The three lowest ³D° levels of Be²⁺, with the nucleus screened at κ = 0.03

Two electrons move in continuous space around a fixed nucleus of charge 4. In atomic units,
H = p₁²/2 + p₂²/2 − 4exp(−0.03r₁)/r₁ − 4exp(−0.03r₂)/r₂ + 1/r₁₂.
The ³D° sector has L = 2, odd parity and antisymmetry in the positions of 1 and 2. It has no s orbitals, so its continuum starts at E∞, the screened 2p energy of Be³⁺. Enclose its lowest levels E₁ ≤ E₂ ≤ E₃, relative to the binding energies Bₖ = E∞ − Eₖ, taking the bound on E₄ from a homotopy.

Bounds and the final ranges are rounded outwards (lower ends down, upper ends up), but Ritz values along the path to the nearest. Gaps, shortfalls and margins come from the printed numbers, unless stated otherwise.

The start. Dropping 1/r₁₂ leaves H(0), two electrons in −4exp(−0.03r)/r. Counting nodes in interval arithmetic gives −1.882217401 ≤ E∞ ≤ −1.882217400. Every other orbital with l ≥ 1 lies above −0.78, and twice that exceeds E∞, so below E∞ one electron stays in 2p. Screening raises a level by between 0 and 0.12:
orbital | Coulomb | screened ≥ | Coulomb + 0.12
3d | −0.8888889 | −0.7734825 | −0.7688889
4d | −0.5000000 | −0.3889455 | −0.3800000
5d | −0.3200000 | −0.2142431 | −0.2000000
6d | −0.2222222 | −0.1225393 | −0.1022222
7d | −0.1632653 | −0.0702794 | −0.0432653
8d | −0.1250000 | −0.0391816 | −0.0050000
9d | −0.0987654 | −0.0204417 | 0.0212346
10d | −0.0800000 | −0.0093823 | 0.0400000
Adding E∞, the lowest ³D° levels of H(0) are at least −2.65570 (2p3d), −2.27117 (2p4d), −2.09647 (2p5d), −2.00476 (2p6d), −1.95250 (2p7d), −1.92140 (2p8d), −1.90266 (2p9d) and −1.89160 (2p10d).

The homotopy. H(t) = H(0) + t/r₁₂ increases with t, so a lower bound on a level holds for all later t. Each step picks a t at which level j is still under the known bound ρ on level j + 1, and bounds level j by Temple's inequality, Eⱼ ≥ ⟨H⟩ − σ²/(ρ − ⟨H⟩), for a function of 156 terms with variance σ². It starts from H(0)'s level 8, and rounds each bound down:
t | known | ⟨H(t)⟩ | σ² | new
0.29 | E₈ ≥ −1.8916 | −1.891889 | 3.79e-8 | E₇ ≥ −1.89203
0.6 | E₇ ≥ −1.89203 | −1.892491 | 1.28e-7 | E₆ ≥ −1.89277
0.935 | E₆ ≥ −1.89277 | −1.893325 | 2.24e-7 | E₅ ≥ −1.89373
1 | E₅ ≥ −1.89373 | −1.915268 | 3.96e-7 | E₄ ≥ −1.91529
So the index falls from 8 to 4, and that level's Ritz value at t = 1 is −1.91527.

The lowest Ritz values along the path, in the homotopy's space of 156 terms:
t | E₁ | E₂ | E₃ | E₄ | E₅
0 | −2.65570 | −2.27116 | −2.09646 | −2.00476 | −1.95249
0.25 | −2.55427 | −2.21383 | −2.05993 | −1.97982 | −1.93476
0.5 | −2.45853 | −2.15973 | −2.02562 | −1.95654 | −1.91837
0.75 | −2.36854 | −2.10897 | −1.99359 | −1.93500 | −1.90341
1 | −2.28439 | −2.06166 | −1.96393 | −1.91527 | −1.88999

Temple and Lehmann. Take the bound on E₄ as ρ = −1.91529. No level lies between E₃ and ρ, so (H − E₃)(H + 1.91529) ≥ 0. Any ψ with ⟨H⟩ < −1.91529 and variance σ² then gives E₃ ≥ ⟨H⟩ − σ²/(−1.91529 − ⟨H⟩). Temple's bound uses the third Rayleigh–Ritz function, and Lehmann's the function that maximizes the right-hand side, among
ψ = [Aw₂P(Ω) + Aw₁P(Ω − 2)] exp(−2r₁ − 0.78r₂) + Aw₂P(Ω − 2) exp(−3r₁ − 3r₂) − (1 ↔ 2),
where wⱼ = xⱼ + iyⱼ, A = w₁z₂ − z₁w₂, and each P(n) is any polynomial of degree n in r₁, r₂, r₁₂ (absent for n < 0). The table gives the Ritz upper bound, that function's variance, the two lower bounds, and the gap from Lehmann to Ritz.
Ω | terms | Ritz | σ² | Temple | Lehmann | gap/B₃ | seconds
1 | 4 | −0.675 | 1.22 | – | – | – | 0.1
2 | 12 | −1.9174 | 0.0294 | −16 | −2.07 | 1.9 | 0.3
3 | 28 | −1.9576 | 0.00532 | −2.09 | −1.984 | 0.32 | 0.6
4 | 55 | −1.9630 | 0.00120 | −1.989 | −1.9652 | 0.027 | 0.9
5 | 96 | −1.96383 | 1.73e-4 | −1.9674 | −1.96402 | 0.0023 | 2
6 | 154 | −1.963918 | 2.07e-5 | −1.96435 | −1.963933 | 1.8e-4 | 4
Up to Ω = 1 the Ritz value exceeds −1.91529, so no lower bound is given. Interval arithmetic certifies −1.963933 ≤ E₃ ≤ −1.963918, and the upper bound gives the scale B₃ ≈ 0.08170.

A certificate of 10 terms:
ψ = (1 + 0.2r₁₂ − 0.15r₂² − 0.074r₂r₁₂ + 0.018r₂³ + 0.006r₂²r₁₂) Aw₂ exp(−2r₁ − 0.78r₂) + (0.13 − 0.024r₂) Aw₁ exp(−2r₁ − 0.78r₂) + (2r₂ + 1.7r₁) Aw₂ exp(−3r₁ − 3r₂) − (1 ↔ 2)
has ⟨H⟩ ≈ −1.9563 and σ² ≈ 0.00135. Subtracting 0.00135/0.04101 gives E₃ ≥ −1.990, which is 0.32 B₃ short of the upper bound. Refitting without each term in turn, with unrounded coefficients, multiplies the shortfall by 3.6, 2.7, 4.1, 2.4, 4.3, 2.0, 1.4, 1.2, 1.3, 1.2.

What mattered for E₃. With the space at Ω = 5 restricted in one way at a time, the unrounded bounds lie this far from the unrounded Ritz value at Ω = 6, in units of B₃:
restriction | terms | Ritz above | Lehmann below
full space | 96 | 9.8e-4 | 0.0012
without exp(−3r₁ − 3r₂) | 76 | 0.0019 | 0.0059
no r₁₂ in P | 41 | 0.0061 | 0.17
even powers of r₁₂ in P | 60 | 0.0017 | 0.085
P linear in r₁₂ | 68 | 0.0010 | 0.0061
P quadratic in r₁₂ | 84 | 9.8e-4 | 0.0013
only the factor Aw₂ | 76 | 0.0011 | 0.0023

Level 2. The lower bound on E₃, rounded down, now serves as ρ = −1.964, with
ψ = [Aw₂P(Ω) + Aw₁P(Ω − 2)] exp(−2r₁ − 0.98r₂) + Aw₂P(Ω − 2) exp(−3r₁ − 3r₂) − (1 ↔ 2).
Ω | terms | Ritz | σ² | Temple | Lehmann | gap/B₂ | seconds
1 | 4 | −2.0146 | 0.0254 | −2.52 | −2.30 | 1.6 | 0.06
2 | 12 | −2.0568 | 0.00472 | −2.108 | −2.076 | 0.11 | 0.3
3 | 28 | −2.0612 | 7.22e-4 | −2.0687 | −2.0625 | 0.0072 | 0.6
4 | 55 | −2.061633 | 6.16e-5 | −2.06227 | −2.061729 | 5.4e-4 | 0.8
5 | 96 | −2.0616549 | 4.26e-6 | −2.061699 | −2.0616615 | 3.7e-5 | 2
6 | 154 | −2.06165595 | 1.99e-7 | −2.0616580 | −2.06165632 | 2.1e-6 | 5
So −2.06165632 ≤ E₂ ≤ −2.06165595, and the upper bound gives the scale B₂ ≈ 0.1794.

A certificate of 9 terms:
ψ = (1 − 0.141r₂ + 0.0712r₁₂ − 0.0541r₁r₂ − 0.0162r₂r₁₂ + 0.0526r₁r₁₂ − 0.00877r₂³ + 0.0127r₁r₂² − 0.0123r₁r₂r₁₂) Aw₂ exp(−2r₁ − 0.98r₂) − (1 ↔ 2)
has ⟨H⟩ ≈ −2.05951 and σ² ≈ 7.55e-4. Subtracting 7.55e-4/0.09551 gives E₂ ≥ −2.0675, which is 0.033 B₂ short of the upper bound. Refitted without each term in turn, the shortfall grows by factors of 11, 2.1, 1.7, 1.9, 1.5, 1.9, 9.9, 1.7, 1.7.

Uncertified moments of three trial functions for E₂, where a cusp is the mean logarithmic slope of ψ/A at contact:
function | Ritz, Ω = 2 | Lehmann, Ω = 2 | Ritz, Ω = 6
⟨r₁⟩ = ⟨r₂⟩ | 3.750 | 3.611 | 4.104
⟨r₁₂⟩ | 6.395 | 6.125 | 7.088
⟨1/r₁₂⟩ | 0.2001 | 0.2139 | 0.1822
cusp in r₁ (Kato's value: −2) | −2.020 | −2.006 | −2.000

Level 1. The lower bound on E₂, rounded down, now serves as ρ = −2.062, with
ψ = [Aw₂P(Ω) + Aw₁P(Ω − 2)] exp(−2r₁ − 1.3r₂) + Aw₂P(Ω − 2) exp(−3r₁ − 3r₂) − (1 ↔ 2).
Ω | terms | Ritz | σ² | Temple | Lehmann | gap/B₁ | seconds
0 | 1 | −2.24 | 0.0347 | −2.44 | −2.44 | 0.50 | 0.07
1 | 4 | −2.281 | 0.00455 | −2.302 | −2.296 | 0.037 | 0.09
2 | 12 | −2.28426 | 3.21e-4 | −2.2858 | −2.28477 | 0.0013 | 0.4
3 | 28 | −2.284386 | 2.89e-5 | −2.28452 | −2.284447 | 1.5e-4 | 0.5
4 | 55 | −2.2843909 | 2.36e-6 | −2.284402 | −2.2843981 | 1.8e-5 | 0.8
5 | 96 | −2.28439110 | 2.55e-7 | −2.2843923 | −2.28439190 | 2.0e-6 | 2
So −2.28439190 ≤ E₁ ≤ −2.28439110, and the upper bound gives the scale B₁ ≈ 0.4022.

A certificate of 8 terms:
ψ = (1 + 0.013r₂ + 0.19r₁₂ + 0.078r₂² − 0.044r₁r₂ + 0.043r₁r₁₂ − 0.028r₁₂² + 0.0018r₁₂³) Aw₂ exp(−2r₁ − 1.3r₂) − (1 ↔ 2)
has ⟨H⟩ ≈ −2.284080 and σ² ≈ 1.10e-4. Subtracting 1.10e-4/0.22208 gives E₁ ≥ −2.28458, which is 4.7e-4 B₁ short of the upper bound. Refitted without each term in turn, the shortfall grows by factors of 270, 1.1, 26, 27, 14, 14, 5.5, 2.4.

Where the slack in E₁ is. By quadrature, each range of the larger distance holds these shares of the Ritz function's probability and variance:
max(r₁, r₂) | probability at Ω = 4 | σ² at Ω = 2 | σ² at Ω = 4
below 0.5 | < 0.1% | 6.1% | 3.9%
0.5 to 1 | 0.2% | 27.2% | 12.1%
1 to 4 | 71.0% | 53.6% | 77.0%
4 to 9 | 28.7% | 12.3% | 6.1%
above 9 | 0.1% | 0.8% | 0.9%

What the starting level buys:
start at t = 0 | steps in t | E₄ ≥ | margin over E₃'s upper bound, in B₃
E₄ ≥ −2.00476 | none | −2.00476 | too low
E₅ ≥ −1.9525 | 0.54 | −1.95373 | 0.12
E₆ ≥ −1.9214 | 0.445, 0.9 | −1.92355 | 0.49
E₇ ≥ −1.90266 | 0.365, 0.745, 1 | −1.91531 | 0.59
E₈ ≥ −1.8916 | 0.29, 0.6, 0.935, 1 | −1.91529 | 0.60

What follows. One unit of energy is about 27.211 eV, and the approximate values come from the lower ends. The last 2 columns show how far each lower bound falls short of the best upper one, divided by that level's scale.
k | Bₖ | ≈ Bₖ in eV | H(0) | Lehmann
1 | 0.40217369 to 0.40217450 | 10.9 | 0.92 | 2.0e-6
2 | 0.17943854 to 0.17943892 | 4.88 | 1.2 | 2.1e-6
3 | 0.081700 to 0.081716 | 2.22 | 1.6 | 1.8e-4
The fourth ³D° level is bound by at most 0.034.